The second [3,1]S level of four electrons on a many-valley donor of charge 11, from its neighbours in Z

In an isotropic effective-mass model, four electrons with spin and valley labels are bound to a fixed charge Z = 11. In the continuum and in effective hartree, H = Σᵢ(pᵢ²/2 − 11/rᵢ) + Σᵢ<ⱼ 1/rᵢⱼ. The sector [3,1]S has an orbital function of Young symmetry [3,1] (three electrons can share an orbital, but not four), L = 0 and even parity, with multiplets at E₁ ≤ E₂ ≤ …. Separate calculations give lower bounds on Y = E₁ + E₂ for two other values of the attracting charge Z, and for each two orthonormal trial states whose sums have kinetic energy at most T, ⟨Σ1/rᵢ⟩ at least A and repulsion at most B:
Z | Y ≥ | T | A | B
10 | −274.1248 | 274.1205 | 58.9593 | 41.3526
18 | −949.3630 | 949.3566 | 109.8493 | 78.5744
For Z = 11 it's also known that −170.7553 ≤ E₁ ≤ −170.7266.
What do these prove about E₂ at Z = 11, with no new integrals?

Bounds are rounded outwards (lower ones down, upper ones up), with square roots rounded up, and Y/Z² and levels without repulsion down. Gaps come from the printed bounds.

E₂ isn't a minimum over states, but by Ky Fan's principle Y is a minimum over orthonormal pairs (in one component of each multiplet), so each row gives an upper bound T − 11A + B. Shrinking all lengths by s makes that s²T − s(11A − B), whose least value is −(11A − B)²/(4T).
From Z = 10: 11A − B = 607.1997, so Y ≤ −333.0792 as it stands, and Y ≤ −336.2494 at s ≈ 1.1075.
From Z = 18: 11A − B = 1129.7679, so Y ≤ −180.4113 as it stands, and Y ≤ −336.1159 at s ≈ 0.5950.

Without repulsion the sector begins with 1s³2s at −196.625; 1s³3s at −188.2223, so Y ≥ −(229/72)Z² ≥ −384.8473. Gaps below are measured from −336.2494, relative to the 48.5979 between these two.

1. In lengths 1/Z, H/Z² has a unit attracting charge and a positive repulsion of strength 1/Z. So Y/Z² can only rise as Z falls, and Y ≥ (11/18)² × (−949.3630) ≥ −354.5461, a gap of 38%.
2. A minimum of linear functions of Z is concave, and lies above its chords. As 11 = (7/8)·10 + (1/8)·18, Y ≥ (7/8)(−274.1248) + (1/8)(−949.3630) ≥ −358.5296, a gap of 46%. Even −(229/72)Z² alone would lose (229/72) × 1 × 7 = 22.3 to this chord, against the 22.3 lost here.
3. Likewise Y/Z² is concave in 1/Z. As 1/11 = (35/44)/10 + (9/44)/18, Y ≥ 121[(35/44)(−2.7412480) + (9/44)(−2.9301328)] ≥ −336.3660, a gap of 0.24%.
4. By the dilation above, √(−Y) is a maximum of the linear functions (ZA − B)/(2√T), so it's convex in Z. Then √(−Y) ≤ (7/8) × 16.556715 + (1/8) × 30.811735, and Y ≥ −336.3040, a gap of 0.11%.
5. Its slope never exceeds the limit √(229/72), so Z = 10 alone gives √(−Y) ≤ 16.556715 + 1 × 1.783412, and Y ≥ −336.3603, a gap of 0.23%.

Thus −336.3040 ≤ Y ≤ −336.2494, by step 4. Subtracting the opposite bounds on E₁ gives −165.5774 ≤ E₂ ≤ −165.4941, and E₂ − E₁ ≥ 5.1492. Uncertified, an interpolation of separate variational energies at Z = 4, 6, 10 and 18 gives Y ≈ −336.2605, and step 4 with those energies as inputs gives −336.2993. So of the gap of 0.0546, about 0.0111 is in the borrowed trial states, 0.0388 in the chord and 0.0047 in the given lower bounds.